Raising a lower bound one three-body moment at a time: 4 electrons in 4 orbitals of [CH₃CH₂···H···OCH₃]⁻ with H1 1.79 Å from C2 and 1.01 Å from O

The reacting complex [CH₃CH₂···H···OCH₃]⁻, with H1 1.79 Å from C2 and 1.01 Å from O, in a straight line. Bond lengths in Å: C2–C3 1.52. We keep 4 electrons in 4 localized RHF/6-31G orbitals, and freeze the other 32. Filled in the mean field: 1 = σ(C2–C3), 2 = sp(C2). Empty: 3 = σ*(C2–C3), 4 = σ*(H1–O).

Let a_p and b_p remove an up and a down electron from orbital p, and E_pq = a_p†a_q + b_p†b_q. Then H = Σ h_pq E_pq + ½ Σ (pq|rs) (E_pq E_rs − δ_qr E_ps) is defined by these rounded integrals, with h_pq = h_qp and (pq|rs) = (qp|rs) = (rs|pq). Any others are set to zero. That can drop small repulsion integrals, apart from their mean field, which we add to h. With that and the rounding, this H is only a model of the active space. Energies are in millihartree.
h11 = −1918, h22 = −1452, h33 = −1051, h44 = −339, h12 = −97, h13 = −161, h14 = 21, h23 = −57, h24 = 206, h34 = 17
(11|11) = 674, (11|22) = 409, (11|33) = 617, (11|44) = 263, (22|22) = 559, (22|33) = 434, (22|44) = 400, (33|33) = 617, (33|44) = 275, (44|44) = 646
(12|12) = 25, (13|13) = 148, (14|14) = 5, (23|23) = 27, (24|24) = 68, (34|34) = 7
(11|12) = 6, (11|13) = −9, (11|14) = −3, (11|23) = 29, (11|24) = −75, (11|34) = −3, (22|12) = 29, (22|13) = 95, (22|14) = −11, (22|23) = 10, (22|24) = −67, (22|34) = −4, (33|12) = 5, (33|13) = 16, (33|14) = −2, (33|23) = 21, (33|24) = −84, (44|12) = 17, (44|13) = 46, (44|14) = −8, (44|23) = 3, (44|24) = 75, (44|34) = −5
(12|13) = 12, (12|14) = −10, (12|23) = 20, (12|24) = −3, (12|34) = −10, (13|14) = −2, (13|23) = −6, (13|24) = −31, (14|23) = −9, (14|34) = 5, (23|24) = −3, (23|34) = −12, (24|34) = −2

E₀ is the lowest energy of this finite-basis H for N↑ = 2 up and N↓ = 2 down electrons. Write u_p = a_p†a_p and d_p = b_p†b_p for the occupations. ⟨H⟩ is linear in the moments, the expectation values of normal-ordered products, which make up the reduced density matrices (RDMs). As H is real, we can take the state to be real, so that a product and its adjoint have the same moment. We also average every state over exchanging up and down, so that ⟨d1⟩ = ⟨u1⟩ and so on. Minimizing ⟨H⟩ over all values of the moments that meet a chosen set of necessary conditions is a semidefinite program, and gives a lower bound (the variational 2-RDM method, or bootstrap).

The N-representability conditions that we impose are:
- Sum rules: ⟨(N↑ − 2)X⟩ = ⟨(N↓ − 2)X⟩ = 0, where X is 1, a_p†a_q or b_p†b_q.
- Products of occupations have the moments of some probability distribution over determinants. Any other moment has the box bounds ±0.5.
- The square O†O has ⟨O†O⟩ ≥ 0 for every real combination O of the operators in a chosen basis, so that their moment matrix ⟨A†B⟩ is positive semidefinite. It has a block for each way of changing N↑ and N↓, up to exchanging them: a†a (with b†b and 1), a†b, aa, ba, a†a†, a†b†, a and a†. Complete blocks give the P (pair), Q (hole pair) and G (particle–hole) conditions.

This H is small enough to diagonalize, so we do that first. To make a trial state, we take the main kets of the exact lowest state, and optimize and round their amplitudes. This trial state, which we don't normalize, gives an upper bound. In its kets, pq creates the singlet pair a_p†b_q† + a_q†b_p†, and pp creates a_p†b_p†.
ψ = 500|11 22⟩ − 41|22 33⟩ − 20|11 44⟩ − 9|11 33⟩ + 5|11 24⟩ + 5|13 24⟩ − 4|12 33⟩ − 4|12 34⟩ + 2|33 44⟩ + |13 22⟩ − |13 44⟩ − |24 33⟩
Its energy is U ≈ −3938.141, and its correlation energy, counted from its first ket, is 17.1. The orbitals hold 1.99, 1.99, 0.02 and 0.00 electrons. By the gap we mean U minus the lower bound, and by a gain or loss a rise or fall of the lower bound.

Let T be a product that moves one or two electrons, and let Π project on a pattern of occupations of some spin orbitals that T leaves alone, its spectators. The Cauchy–Schwarz inequality gives |⟨ΠT⟩| ≤ √(⟨ΠT†T⟩⟨ΠTT†⟩), which is the condition from a 2×2 moment matrix. For T = a1†a2, say, T†T = u2(1 − u1) and TT† = u1(1 − u2). So the right side has the probabilities of the determinants that ΠT acts on and leads to, and our distribution gives both. With one spectator for a T that moves two electrons, or two for a T that moves one, the left sides for all the patterns share a single new three-body moment z: the average of T times the spectators' occupations. Each confines z to an interval, and if the intervals don't meet, the minimizer is ruled out.

We start with an empty basis. We also impose all these inequalities whose left sides have only one- and two-body moments: those with no spectator, and with one for a T that moves one electron, leaving out any whose ΠT vanishes on every determinant. The bound is then −3969.1.

At each step we add one three-body moment with its inequalities. A candidate's conflict is the highest lower end of its intervals minus the lowest upper end, which is never positive in a true state. We work it out for every new moment whose patterns can all occur. Where it is positive, we shortlist the moments with the largest conflicts, the best by a cheap score that uses ψ, and a few at random. We try each candidate by solving again, and keep the best. Those that we show or work through are picked afterwards: the winner, and a random sample of the others. Choices are made before rounding, and ties or very near ties are broken arbitrarily. Gains, losses and computed bounds follow from the rounded gaps, so a very small gain or loss shows as zero. Moments, matrix entries, weights and other diagnostics are each rounded from unrounded values, so they can disagree in the last digits, or show as zero when small. Numbers are computed in floating point unless they are called proved. Proved bounds are rounded outwards, and the windows between them come from the printed numbers, as do percentages. By the minimizer we mean the optimal moments, taken near their analytic centre if they aren't unique.

Step 1. The gap is 31.0. We try 19 candidates, and show 10.
The off-diagonal moments that lower the minimizer's energy most, relative to ψ, are ⟨a1†b2†b4a3⟩ = 0.12 (0.02 in ψ; coefficient −124 in ⟨H⟩, counting every term with this moment), ⟨a1†b1†b3a3⟩ = −0.12 (−0.08 in ψ; coefficient 296 in ⟨H⟩), ⟨d1a2†a4⟩ = 0.05 (0.01 in ψ; coefficient −300 in ⟨H⟩) and ⟨a2†b2†b4a4⟩ = −0.12 (−0.04 in ψ; coefficient 136 in ⟨H⟩).
The minimizer's likeliest determinants, leaving out mirror images, have these probabilities (and in ψ): u1u2d1d2 0.98 (0.99), u3u4d3d4 0.014 (0.0000), u1u2d1d4 0.0020 (0.0001), u2u3d3d4 0.0006 (0.0000), u1u2d3d4 0.0005 (0.0001), u1u2d2d3 0.0003 (0.0000), u1u2d1d3 0.0003 (0.0000).
(a) Take T = a1†a2†a4a3 and z = ⟨d3T⟩. The minimizer has ⟨T⟩ = 0.121 (0.01 in ψ; coefficient −88 in ⟨H⟩).
For d3 = 1, |z| ≤ √(0.014 × 0.0010) = 0.004.
For d3 = 0, |⟨T⟩ − z| ≤ √(0.00047 × 0.98) = 0.021, so 0.100 ≤ z ≤ 0.142.
The conflict is 0.096, and adding z gains 6.8.
(b) Take T = a1†b1†b3a3 and z = ⟨u2T⟩. The minimizer has ⟨T⟩ = −0.122 (−0.08 in ψ; coefficient 296 in ⟨H⟩).
For u2 = 1, |z| ≤ √(0.00064 × 0.98) = 0.025.
For u2 = 0, |⟨T⟩ − z| ≤ √(0.014 × 0.0020) = 0.005, so −0.127 ≤ z ≤ −0.117.
The conflict is 0.092, and adding z gains 13.9.
Other candidates:
T | spectators | conflict | gain
a1†a2†a4a3 | d1 | 0.10 | 6.8
a1†b1†b4a3 | d2 | 0.12 | 1.0
a1†b2†b3a3 | d1 | 0.12 | 2.7
a1†b2†b4a3 | u2 | 0.089 | 7.6
a1†b2†b4a3 | d1 | 0.11 | 9.7
a2†b2†b3a3 | u1 | 0.11 | 5.3
a2†b2†b4a4 | u1 | 0.11 | 9.3
a2†b2†b4a4 | u3 | 0.11 | 9.3
We keep T = a1†b1†b3a3 with spectator u2.

Step 2. The gap is 17.06. We try 19 candidates, and show 8.
(a) Take T = a1†a2†a4a3 and z = ⟨d4T⟩. The minimizer has ⟨T⟩ = 0.079 (0.01 in ψ; coefficient −88 in ⟨H⟩).
For d4 = 1, |z| ≤ √(0.0061 × 0.0021) = 0.004.
For d4 = 0, |⟨T⟩ − z| ≤ √(0.00018 × 0.98) = 0.013, so 0.066 ≤ z ≤ 0.092.
The conflict is 0.062, and adding z gains 3.58.
(b) Take T = a2†b3†b4a4 and z = ⟨u1T⟩. The minimizer has ⟨T⟩ = 0.0034 (0.0000 in ψ; coefficient −8 in ⟨H⟩).
For u1 = 1, |z| ≤ √(0.0013 × 0.00045) = 0.0008.
For u1 = 0, |⟨T⟩ − z| ≤ √(0.000041 × 0.0084) = 0.0006, so 0.0028 ≤ z ≤ 0.0040.
The conflict is 0.0020, and adding z gains 0.02.
Other candidates:
T | spectators | conflict | gain
a1†a2†a4a3 | d1 | 0.065 | 3.66
a1†a2†a4a3 | d3 | 0.065 | 3.63
a1†b2†b4a3 | d1 | 0.055 | 4.40
a1†b2†b4a3 | d3 | 0.055 | 4.40
a2†b2†b3a3 | u1 | 0.076 | 2.94
a2†b2†b3a3 | u4 | 0.076 | 2.94
We keep T = a1†b2†b4a3 with spectator d1.

Step 3. The gap is 12.66. We try 15 candidates, and show 7.
Off the diagonal, the energy is lowered most by ⟨d1a2†a4⟩ = 0.05 (0.01 in ψ; coefficient −300 in ⟨H⟩), ⟨d2a2†a4⟩ = 0.041 (0.010 in ψ; coefficient −268 in ⟨H⟩), ⟨u1a2†a4⟩ = 0.039 (0.010 in ψ; coefficient −260 in ⟨H⟩) and ⟨a2†b2†b4a4⟩ = −0.08 (−0.04 in ψ; coefficient 136 in ⟨H⟩).
(a) Take T = a1†a2†a4a3 and z = ⟨d2T⟩. The minimizer has ⟨T⟩ = 0.064 (0.01 in ψ; coefficient −88 in ⟨H⟩).
For d2 = 1, |z| ≤ √(0.000034 × 0.98) = 0.006.
For d2 = 0, |⟨T⟩ − z| ≤ √(0.0042 × 0.0015) = 0.003, so 0.061 ≤ z ≤ 0.067.
The conflict is 0.055, and adding z gains 2.97.
(b) Take T = a2†b2†b4a3 and z = ⟨u4T⟩. The minimizer has ⟨T⟩ = 0.064 (0.00 in ψ; coefficient −12 in ⟨H⟩).
For u4 = 1, |z| ≤ √(0.0042 × 0.00011) = 0.001.
For u4 = 0, |⟨T⟩ − z| ≤ √(0 × 0.98) = 0.000, so 0.064 ≤ z ≤ 0.064.
The conflict is 0.063, and adding z gains 0.69.
Other candidates:
T | spectators | conflict | gain
a1†a2†a4a3 | d4 | 0.056 | 2.83
a1†b2†b3a3 | d1 | 0.053 | 1.00
a1†b2†b3a3 | d4 | 0.053 | 1.00
a1†b2†b3a4 | u2 | 0.048 | 1.31
a2†b2†b3a3 | u4 | 0.048 | 1.52
We keep T = a1†a2†a4a3 with spectator d2.

Step 4. The gap is 9.69. We try 19 candidates, and show 6.
The minimizer's likeliest determinants, leaving out mirror images, have these probabilities (and in ψ): u1u2d1d2 0.98 (0.99), u2u3d2d3 0.0085 (0.0067), u1u4d1d4 0.0038 (0.0016), u1u4d2d3 0.0021 (0.0003), u3u4d3d4 0.0019 (0.0000), u1u2d3d4 0.0010 (0.0001), u1u3d1d3 0.0002 (0.0003).
(a) Take T = a2†a4 and z = ⟨d1d4T⟩. The minimizer has ⟨T⟩ = 0.052 (0.01 in ψ; coefficient 824 in ⟨H⟩), ⟨d1T⟩ = 0.055 (0.01 in ψ; coefficient −300 in ⟨H⟩) and ⟨d4T⟩ = −0.004 (0.000 in ψ; coefficient 300 in ⟨H⟩).
For d1 = 1 and d4 = 1, |z| ≤ √(0.0038 × 0.0021) = 0.003.
For d1 = 1 and d4 = 0, |⟨d1T⟩ − z| ≤ √(0.00107 × 0.98) = 0.032, so 0.023 ≤ z ≤ 0.087.
For d1 = 0 and d4 = 1, |⟨d4T⟩ − z| ≤ √(0.0019 × 0.0011) = 0.001, so −0.005 ≤ z ≤ −0.003.
For d1 = 0 and d4 = 0, |⟨T⟩ − ⟨d1T⟩ − ⟨d4T⟩ + z| ≤ √(0.0022 × 0.0085) = 0.004, so −0.005 ≤ z ≤ 0.003.
The conflict is 0.026, and adding z gains 0.10.
(b) Take T = a2†b2†b3a3 and z = ⟨u1T⟩. The minimizer has ⟨T⟩ = −0.046 (−0.018 in ψ; coefficient 54 in ⟨H⟩).
For u1 = 1, |z| ≤ √(0.00024 × 0.98) = 0.015.
For u1 = 0, |⟨T⟩ − z| ≤ √(0.0019 × 0.0000038) = 0.000, so −0.046 ≤ z ≤ −0.046.
The conflict is 0.031, and adding z gains 0.95.
Other candidates:
T | spectators | conflict | gain
a2†a4 | d3, d4 | 0.020 | 0.20
a1†b2†b3a4 | d4 | 0.035 | 0.94
a2†b2†b3a3 | u4 | 0.030 | 0.95
a2†b2†b4a3 | u1 | 0.043 | 0.46
We keep T = a2†b2†b3a3 with spectator u1.

Step 5. The gap is 8.74. We try 19 candidates, and show 9.
(a) Take T = a2†a3 and z = ⟨u1d3T⟩. The minimizer has ⟨T⟩ = 0.031 (0.000 in ψ; coefficient −228 in ⟨H⟩), ⟨u1T⟩ = 0.030 (0.000 in ψ; coefficient 68 in ⟨H⟩) and ⟨d3T⟩ = −0.001 (0.0000 in ψ; coefficient 84 in ⟨H⟩).
For u1 = 1 and d3 = 1, |z| ≤ √(0.00087 × 0.00043) = 0.001.
For u1 = 1 and d3 = 0, |⟨u1T⟩ − z| ≤ √(0.000058 × 0.98) = 0.008, so 0.022 ≤ z ≤ 0.038.
For u1 = 0 and d3 = 1, |⟨d3T⟩ − z| ≤ √(0.0014 × 0.000058) = 0.000, so −0.001 ≤ z ≤ −0.001.
For u1 = 0 and d3 = 0, |⟨T⟩ − ⟨u1T⟩ − ⟨d3T⟩ + z| ≤ √(0.0010 × 0.000038) = 0.000, so −0.002 ≤ z ≤ −0.002.
The conflict is 0.024, and adding z gains 0.12.
(b) Take T = a1†b2†b3a3 and z = ⟨d1T⟩. The minimizer has ⟨T⟩ = 0.037 (0.008 in ψ; coefficient −24 in ⟨H⟩).
For d1 = 1, |z| ≤ √(0 × 0.98) = 0.000.
For d1 = 0, |⟨T⟩ − z| ≤ √(0.0014 × 0.000038) = 0.000, so 0.037 ≤ z ≤ 0.037.
The conflict is 0.037, and adding z gains 0.69.
Other candidates:
T | spectators | conflict | gain
a2†a3 | u1, d1 | 0.00080 | 0.06
a2†a3 | u1, d2 | 0.024 | 0.11
a2†a4 | d1, d2 | 0.026 | 0.10
a2†a4 | d3, d4 | 0.026 | 0.22
a1†b1†b4a3 | d3 | 0.037 | 0.28
a1†b2†b3a3 | d4 | 0.037 | 0.69
a2†b2†b4a3 | u1 | 0.033 | 0.35
We keep T = a1†b2†b3a3 with spectator d1.

Step 6. The gap is 8.05. We try 17 candidates, and show 6.
(a) Take T = a2†a4 and z = ⟨u1d4T⟩. The minimizer has ⟨T⟩ = 0.0497 (0.01 in ψ; coefficient 824 in ⟨H⟩), ⟨u1T⟩ = 0.0450 (0.01 in ψ; coefficient −260 in ⟨H⟩) and ⟨d4T⟩ = −0.0038 (−0.0005 in ψ; coefficient 300 in ⟨H⟩).
For u1 = 1 and d4 = 1, |z| ≤ √(0.0040 × 0.00078) = 0.0018.
For u1 = 1 and d4 = 0, |⟨u1T⟩ − z| ≤ √(0.001746 × 0.980) = 0.0414, so 0.0036 ≤ z ≤ 0.0864.
For u1 = 0 and d4 = 1, |⟨d4T⟩ − z| ≤ √(0.00099 × 0.0021) = 0.0014, so −0.0052 ≤ z ≤ −0.0024.
For u1 = 0 and d4 = 0, |⟨T⟩ − ⟨u1T⟩ − ⟨d4T⟩ + z| ≤ √(0.00115 × 0.0083) = 0.0031, so −0.0116 ≤ z ≤ −0.0054.
The conflict is 0.0090, and adding z gains 0.25.
(b) Take T = a1†b2†b4a2 and z = ⟨d1T⟩. The minimizer has ⟨T⟩ = 0.00190 (0.0000 in ψ; coefficient −12 in ⟨H⟩).
For d1 = 1, |z| ≤ √(0.00166 × 0.000083) = 0.00037.
For d1 = 0, |⟨T⟩ − z| ≤ √(0.000401 × 0.00166) = 0.00082, so 0.00108 ≤ z ≤ 0.00272.
The conflict is 0.00071, and adding z gains 0.01.
Other candidates:
T | spectators | conflict | gain
a2†a3 | u1, d3 | 0.024 | 0.12
a2†a4 | d1, d3 | 0.0076 | 0.24
a2†a4 | d2, d3 | 0.015 | 0.06
a2†a4 | d2, d4 | 0.0076 | 0.24
We keep T = a2†a4 with spectators u1 and d4.

Step 7. The gap is 7.80. We try 17 candidates, and show 9.
The minimizer's likeliest determinants, leaving out mirror images, have these probabilities (and in ψ): u1u2d1d2 0.98 (0.99), u2u3d2d3 0.0084 (0.0067), u1u4d1d4 0.0024 (0.0016), u1u4d2d3 0.0011 (0.0003), u1u4d3d4 0.0010 (0.0000), u1u2d3d4 0.0009 (0.0001), u1u3d1d3 0.0008 (0.0003).
(a) Take T = a2†a3 and z = ⟨u1d3T⟩. The minimizer has ⟨T⟩ = 0.031 (0.000 in ψ; coefficient −228 in ⟨H⟩), ⟨u1T⟩ = 0.031 (0.000 in ψ; coefficient 68 in ⟨H⟩) and ⟨d3T⟩ = −0.001 (0.0000 in ψ; coefficient 84 in ⟨H⟩).
For u1 = 1 and d3 = 1, |z| ≤ √(0.00091 × 0.00089) = 0.001.
For u1 = 1 and d3 = 0, |⟨u1T⟩ − z| ≤ √(0.000063 × 0.98) = 0.008, so 0.023 ≤ z ≤ 0.039.
For u1 = 0 and d3 = 1, |⟨d3T⟩ − z| ≤ √(0.00071 × 0.000063) = 0.000, so −0.001 ≤ z ≤ −0.001.
For u1 = 0 and d3 = 0, |⟨T⟩ − ⟨u1T⟩ − ⟨d3T⟩ + z| ≤ √(0.0019 × 0.000038) = 0.000, so −0.001 ≤ z ≤ −0.001.
The conflict is 0.024, and adding z gains 0.11.
(b) Take T = a2†a4 and z = ⟨d2d4T⟩. The minimizer has ⟨T⟩ = 0.0380 (0.010 in ψ; coefficient 824 in ⟨H⟩), ⟨d2T⟩ = 0.0344 (0.010 in ψ; coefficient −268 in ⟨H⟩) and ⟨d4T⟩ = −0.0035 (−0.0005 in ψ; coefficient 300 in ⟨H⟩).
For d2 = 1 and d4 = 1, |z| ≤ √(0 × 0.000038) = 0.0000.
For d2 = 1 and d4 = 0, |⟨d2T⟩ − z| ≤ √(0.002570 × 0.989) = 0.0504, so −0.0160 ≤ z ≤ 0.0848.
For d2 = 0 and d4 = 1, |⟨d4T⟩ − z| ≤ √(0.0049 × 0.00257) = 0.0035, so −0.0070 ≤ z ≤ 0.0000.
For d2 = 0 and d4 = 0, |⟨T⟩ − ⟨d2T⟩ − ⟨d4T⟩ + z| ≤ √(0.000078 × 0) = 0.0000, so −0.0071 ≤ z ≤ −0.0071.
The conflict is 0.0071, and adding z gains 0.22.
Other candidates:
T | spectators | conflict | gain
a1†a3 | d2, d4 | 0.0073 | 0.80
a2†a3 | u1, d1 | 0.0020 | 0.04
a2†a3 | u4, d2 | 0.024 | 0.09
a2†a4 | d1, d3 | 0.0071 | 0.22
a1†b1†b4a3 | d2 | 0.025 | 0.17
a1†b1†b4a3 | d3 | 0.025 | 0.17
a2†b2†b4a3 | u1 | 0.030 | 0.32
We keep T = a1†a3 with spectators d2 and d4.

Step 8. The gap is 7.00. We try 15 candidates, and show 10.
Take T = a1†b2†b3a4 and z = ⟨u2T⟩. The minimizer has ⟨T⟩ = 0.0231 (0.008 in ψ; coefficient −36 in ⟨H⟩).
For u2 = 1, |z| ≤ √(0.0000637 × 0.98) = 0.0079.
For u2 = 0, |⟨T⟩ − z| ≤ √(0.00048 × 0.000075) = 0.0002, so 0.0229 ≤ z ≤ 0.0233.
The conflict is 0.0150, and adding z gains 0.20.
Other candidates:
T | spectators | conflict | gain
a1†a2 | d2, d3 | 0.0027 | 0.09
a1†a3 | u2, d3 | 0.0033 | 0.30
a2†a4 | d1, d3 | 0.0058 | 0.18
a2†a4 | d2, d4 | 0.0058 | 0.18
a1†b2†b3a4 | u3 | 0.015 | 0.20
a1†b2†b4a3 | u4 | 0.011 | 0.16
a2†b2†b4a3 | u1 | 0.028 | 0.30
a2†b2†b4a3 | u4 | 0.028 | 0.30
a2†b3†b2a4 | u1 | 0.00044 | 0.00
We keep T = a2†b2†b4a3 with spectator u1.

Step 9. The gap is 6.70. We try 15 candidates, and show 8.
Take T = a1†b2†b3a4 and z = ⟨u2T⟩. The minimizer has ⟨T⟩ = 0.0231 (0.008 in ψ; coefficient −36 in ⟨H⟩).
For u2 = 1, |z| ≤ √(0.0000545 × 0.98) = 0.0073.
For u2 = 0, |⟨T⟩ − z| ≤ √(0.00049 × 0.000074) = 0.0002, so 0.0229 ≤ z ≤ 0.0233.
The conflict is 0.0156, and adding z gains 0.24.
Other candidates:
T | spectators | conflict | gain
a2†a3 | u1, d2 | 0.023 | 0.10
a2†a3 | u1, d3 | 0.024 | 0.11
a2†a4 | d1, d2 | 0.0013 | 0.01
a2†a4 | d2, d4 | 0.0057 | 0.18
a1†b1†b4a4 | u2 | 0.018 | 0.13
a1†b1†b4a4 | u3 | 0.018 | 0.13
a1†b3†b2a3 | d1 | 0.0011 | 0.03
We keep T = a1†b2†b3a4 with spectator u2.

Step 10. The gap is 6.46. We try 16 candidates, and show 8.
The minimizer's likeliest determinants, leaving out mirror images, have these probabilities (and in ψ): u1u2d1d2 0.98 (0.99), u2u3d2d3 0.0082 (0.0067), u1u4d1d4 0.0020 (0.0016), u1u4d3d4 0.0010 (0.0000), u1u3d1d3 0.0008 (0.0003), u1u4d2d3 0.0008 (0.0003), u1u2d3d4 0.0007 (0.0001).
(a) Take T = a2†a3 and z = ⟨d3d4T⟩. The minimizer has ⟨T⟩ = 0.0335 (0.000 in ψ; coefficient −228 in ⟨H⟩), ⟨d3T⟩ = −0.0011 (0.0000 in ψ; coefficient 84 in ⟨H⟩) and ⟨d4T⟩ = 0.0011 (0.0000 in ψ; coefficient 12 in ⟨H⟩).
For d3 = 1 and d4 = 1, |z| ≤ √(0.000080 × 0.00071) = 0.0002.
For d3 = 1 and d4 = 0, |⟨d3T⟩ − z| ≤ √(0.0012 × 0.00023) = 0.0005, so −0.0016 ≤ z ≤ −0.0006.
For d3 = 0 and d4 = 1, |⟨d4T⟩ − z| ≤ √(0.0012 × 0.00028) = 0.0006, so 0.0005 ≤ z ≤ 0.0017.
For d3 = 0 and d4 = 0, |⟨T⟩ − ⟨d3T⟩ − ⟨d4T⟩ + z| ≤ √(0.000713 × 0.982) = 0.0265, so −0.0600 ≤ z ≤ −0.0070.
The conflict is 0.0075, and adding z gains 0.06.
(b) Take T = a2†a4 and z = ⟨d1d3T⟩. The minimizer has ⟨T⟩ = 0.0321 (0.010 in ψ; coefficient 824 in ⟨H⟩), ⟨d1T⟩ = 0.0333 (0.009 in ψ; coefficient −300 in ⟨H⟩) and ⟨d3T⟩ = 0.0044 (0.000 in ψ; coefficient −336 in ⟨H⟩).
For d1 = 1 and d3 = 1, |z| ≤ √(0.000058 × 0.0000081) = 0.0000.
For d1 = 1 and d3 = 0, |⟨d1T⟩ − z| ≤ √(0.003990 × 0.983) = 0.0626, so −0.0293 ≤ z ≤ 0.0959.
For d1 = 0 and d3 = 1, |⟨d3T⟩ − z| ≤ √(0.00207 × 0.0092) = 0.0044, so 0.0000 ≤ z ≤ 0.0088.
For d1 = 0 and d3 = 0, |⟨T⟩ − ⟨d1T⟩ − ⟨d3T⟩ + z| ≤ √(0.0000036 × 0.000010) = 0.0000, so 0.0056 ≤ z ≤ 0.0056.
The conflict is 0.0056, and adding z gains 0.18.
Other candidates:
T | spectators | conflict | gain
a1†a4 | u3, d2 | 0.013 | 0.05
a1†a4 | u3, d3 | 0.013 | 0.05
a2†a3 | u4, d2 | 0.019 | 0.08
a2†a3 | u4, d3 | 0.019 | 0.11
a2†a4 | d2, d4 | 0.0056 | 0.17
a1†b1†b4a3 | d3 | 0.016 | 0.09
We keep T = a2†a4 with spectators d1 and d3.

Step 11. The gap is 6.28. We try 16 candidates, and show 10.
(a) Take T = a2†a3 and z = ⟨u4d2T⟩. The minimizer has ⟨T⟩ = 0.0334 (0.000 in ψ; coefficient −228 in ⟨H⟩), ⟨d2T⟩ = 0.0340 (0.000 in ψ; coefficient 40 in ⟨H⟩) and ⟨u4T⟩ = 0.0007 (0.0000 in ψ; coefficient 20 in ⟨H⟩).
For u4 = 1 and d2 = 1, |z| ≤ √(0.0010 × 0.000010) = 0.0001.
For u4 = 1 and d2 = 0, |⟨u4T⟩ − z| ≤ √(0.0010 × 0.00022) = 0.0005, so 0.0002 ≤ z ≤ 0.0012.
For u4 = 0 and d2 = 1, |⟨d2T⟩ − z| ≤ √(0.000227 × 0.983) = 0.0149, so 0.0191 ≤ z ≤ 0.0489.
For u4 = 0 and d2 = 0, |⟨T⟩ − ⟨d2T⟩ − ⟨u4T⟩ + z| ≤ √(0.00086 × 0.00088) = 0.0009, so 0.0004 ≤ z ≤ 0.0022.
The conflict is 0.0190, and adding z gains 0.08.
(b) Take T = a1†b2†b4a3 and z = ⟨u2T⟩. The minimizer has ⟨T⟩ = 0.0413 (0.018 in ψ; coefficient −124 in ⟨H⟩).
For u2 = 1, |z| ≤ √(0.001008 × 0.983) = 0.0315.
For u2 = 0, |⟨T⟩ − z| ≤ √(0.0010 × 0.00091) = 0.0010, so 0.0403 ≤ z ≤ 0.0423.
The conflict is 0.0088, and adding z gains 0.12.
Other candidates:
T | spectators | conflict | gain
a1†a2 | u3, d2 | 0.00087 | 0.16
a1†a4 | u3, d2 | 0.013 | 0.04
a2†a3 | u1, d2 | 0.019 | 0.08
a2†a3 | d1, d2 | 0.0079 | 0.04
a2†a3 | d3, d4 | 0.0079 | 0.06
a1†b1†b4a3 | d2 | 0.014 | 0.08
a1†b1†b4a3 | d3 | 0.014 | 0.08
a1†b2†b4a3 | u4 | 0.0089 | 0.12
We keep T = a1†a2 with spectators u3 and d2.

Step 12. The gap is 6.12. We try 17 candidates, and show 10.
(a) Take T = a1†a4 and z = ⟨u2d2T⟩. The minimizer has ⟨T⟩ = 0.0157 (0.000 in ψ; coefficient 84 in ⟨H⟩), ⟨u2T⟩ = 0.0172 (0.000 in ψ; coefficient −32 in ⟨H⟩) and ⟨d2T⟩ = 0.0172 (0.000 in ψ; coefficient −44 in ⟨H⟩).
For u2 = 1 and d2 = 1, |z| ≤ √(0.0000155 × 0.98) = 0.0039.
For u2 = 1 and d2 = 0, |⟨u2T⟩ − z| ≤ √(0.00028 × 0.00088) = 0.0005, so 0.0167 ≤ z ≤ 0.0177.
For u2 = 0 and d2 = 1, |⟨d2T⟩ − z| ≤ √(0.0010 × 0.00031) = 0.0006, so 0.0166 ≤ z ≤ 0.0178.
For u2 = 0 and d2 = 0, |⟨T⟩ − ⟨u2T⟩ − ⟨d2T⟩ + z| ≤ √(0.0011 × 0.00071) = 0.0009, so 0.0178 ≤ z ≤ 0.0196.
The conflict is 0.0139, and adding z gains 0.05.
(b) Take T = a1†b1†b4a4 and z = ⟨u2T⟩. The minimizer has ⟨T⟩ = −0.0053 (0.000 in ψ; coefficient 10 in ⟨H⟩).
For u2 = 1, |z| ≤ √(0.0000017 × 0.98) = 0.0013.
For u2 = 0, |⟨T⟩ − z| ≤ √(0.000026 × 0.00068) = 0.0001, so −0.0054 ≤ z ≤ −0.0052.
The conflict is 0.0039, and adding z gains 0.01.
Other candidates:
T | spectators | conflict | gain
a1†a2 | u3, d3 | 0.0014 | 0.04
a1†a4 | u3, d2 | 0.014 | 0.05
a1†a4 | u3, d3 | 0.014 | 0.05
a2†a3 | u1, d3 | 0.016 | 0.10
a2†a3 | u4, d3 | 0.016 | 0.10
a2†a3 | d3, d4 | 0.0064 | 0.05
a1†b1†b4a3 | d2 | 0.016 | 0.09
a1†b2†b4a3 | u2 | 0.0090 | 0.12
We keep T = a1†b2†b4a3 with spectator u2.

Step 13. The gap is 6.00. We try 17 candidates, and show 8.
The minimizer's likeliest determinants, leaving out mirror images, have these probabilities (and in ψ): u1u2d1d2 0.98 (0.99), u2u3d2d3 0.0079 (0.0067), u1u4d1d4 0.0025 (0.0016), u1u4d2d3 0.0009 (0.0003), u1u3d1d3 0.0007 (0.0003), u1u4d3d4 0.0006 (0.0000), u2u3d3d4 0.0006 (0.0000).
(a) Take T = a3†a4 and z = ⟨u2d4T⟩. The minimizer has ⟨T⟩ = −0.00376 (0.000 in ψ; coefficient 68 in ⟨H⟩), ⟨u2T⟩ = −0.00167 (0.0001 in ψ; coefficient −4 in ⟨H⟩) and ⟨d4T⟩ = −0.00021 (0.00000 in ψ; coefficient −20 in ⟨H⟩).
For u2 = 1 and d4 = 1, |z| ≤ √(0.0000017 × 0.0014) = 0.00005.
For u2 = 1 and d4 = 0, |⟨u2T⟩ − z| ≤ √(0.000297 × 0.00785) = 0.00153, so −0.00320 ≤ z ≤ −0.00014.
For u2 = 0 and d4 = 1, |⟨d4T⟩ − z| ≤ √(0.00306 × 0.000339) = 0.00102, so −0.00123 ≤ z ≤ 0.00081.
For u2 = 0 and d4 = 0, |⟨T⟩ − ⟨u2T⟩ − ⟨d4T⟩ + z| ≤ √(0.00118 × 0.000698) = 0.00091, so 0.00097 ≤ z ≤ 0.00279.
The conflict is 0.00111, and adding z gains 0.02.
(b) Take T = a1†b1†b4a3 and z = ⟨d2T⟩. The minimizer has ⟨T⟩ = 0.024 (0.000 in ψ; coefficient −8 in ⟨H⟩).
For d2 = 1, |z| ≤ √(0.0000017 × 0.98) = 0.001.
For d2 = 0, |⟨T⟩ − z| ≤ √(0.00059 × 0.000026) = 0.000, so 0.024 ≤ z ≤ 0.024.
The conflict is 0.023, and adding z gains 0.15.
Other candidates:
T | spectators | conflict | gain
a1†a4 | u2, d2 | 0.013 | 0.05
a1†a4 | u2, d3 | 0.013 | 0.05
a1†a4 | u3, d2 | 0.013 | 0.05
a2†a3 | u1, d3 | 0.016 | 0.10
a2†a4 | d3, d4 | 0.0054 | 0.07
a1†b1†b4a3 | d3 | 0.023 | 0.15
We keep T = a1†b1†b4a3 with spectator d2.

Step 14. The gap is 5.85. We try 15 candidates, and show 7.
(a) Take T = a2†a4 and z = ⟨d1d2T⟩. The minimizer has ⟨T⟩ = 0.0344 (0.010 in ψ; coefficient 824 in ⟨H⟩), ⟨d1T⟩ = 0.0303 (0.009 in ψ; coefficient −300 in ⟨H⟩) and ⟨d2T⟩ = 0.0368 (0.010 in ψ; coefficient −268 in ⟨H⟩).
For d1 = 1 and d2 = 1, |z| ≤ √(0.000789 × 0.983) = 0.0278.
For d1 = 1 and d2 = 0, |⟨d1T⟩ − z| ≤ √(0.0031 × 0.00120) = 0.0019, so 0.0284 ≤ z ≤ 0.0322.
For d1 = 0 and d2 = 1, |⟨d2T⟩ − z| ≤ √(0.00144 × 0.0080) = 0.0034, so 0.0334 ≤ z ≤ 0.0402.
For d1 = 0 and d2 = 0, |⟨T⟩ − ⟨d1T⟩ − ⟨d2T⟩ + z| ≤ √(0.00048 × 0.0010) = 0.0007, so 0.0320 ≤ z ≤ 0.0334.
The conflict is 0.0056, and adding z gains 0.06.
(b) Take T = a1†b3†b2a3 and z = ⟨u4T⟩. The minimizer has ⟨T⟩ = 0.00080 (0.0000 in ψ; coefficient −24 in ⟨H⟩).
For u4 = 1, |z| ≤ √(0.00059 × 0.000479) = 0.00053.
For u4 = 0, |⟨T⟩ − z| ≤ √(0 × 0.00060) = 0.00000, so 0.00080 ≤ z ≤ 0.00080.
The conflict is 0.00027, and adding z gains 0.01.
Other candidates:
T | spectators | conflict | gain
a1†a4 | u2, d2 | 0.014 | 0.05
a1†a4 | u3, d3 | 0.013 | 0.05
a2†a3 | u1, d3 | 0.016 | 0.10
a2†a3 | u4, d2 | 0.016 | 0.09
a3†b3†b4a4 | u1 | 0.0034 | 0.05
We keep T = a2†a3 with spectators u1 and d3.

With 14 three-body moments, the bound is −3943.89 and the gap is 5.75. We stop here to keep the program small. This is what each of the earlier moments is now worth:
T | spectators | gain when added | loss if removed now
a1†b1†b3a3 | u2 | 13.9 | 1.46
a1†b2†b4a3 | d1 | 4.40 | 1.11
a1†a2†a4a3 | d2 | 2.97 | 0.96
a2†b2†b3a3 | u1 | 0.95 | 0.25
a1†b2†b3a3 | d1 | 0.69 | 0.46
a2†a4 | u1, d4 | 0.25 | 0.41
a1†a3 | d2, d4 | 0.80 | 0.70
a2†b2†b4a3 | u1 | 0.30 | 0.21
a1†b2†b3a4 | u2 | 0.24 | 0.17
a2†a4 | d1, d3 | 0.18 | 0.17
a1†a2 | u3, d2 | 0.16 | 0.15
a1†b2†b4a3 | u2 | 0.12 | 0.19
a1†b1†b4a3 | d2 | 0.15 | 0.15
Adding all the 226 other such moments whose patterns can all occur would leave a gap of 3.96.
For comparison, complete P, Q and G conditions with our distribution over determinants but none of these inequalities would leave a gap of 0.446. Adding the T1 and T2 conditions as well, ⟨O†O + OO†⟩ ≥ 0 for every cubic O, would leave 0.031.

The sum-of-squares certificate for the conditions that we chose, rounded to rational numbers and verified in exact arithmetic, proves E₀ ≥ −3943.89.

With the trial state, we have proved −3943.89 ≤ E₀ ≤ −3938.14, a window of 5.75, or 34% of ψ's correlation energy. Our earlier diagonalization gave E₀ ≈ −3938.17, so the lower bound is off by 5.72 and the upper by 0.03.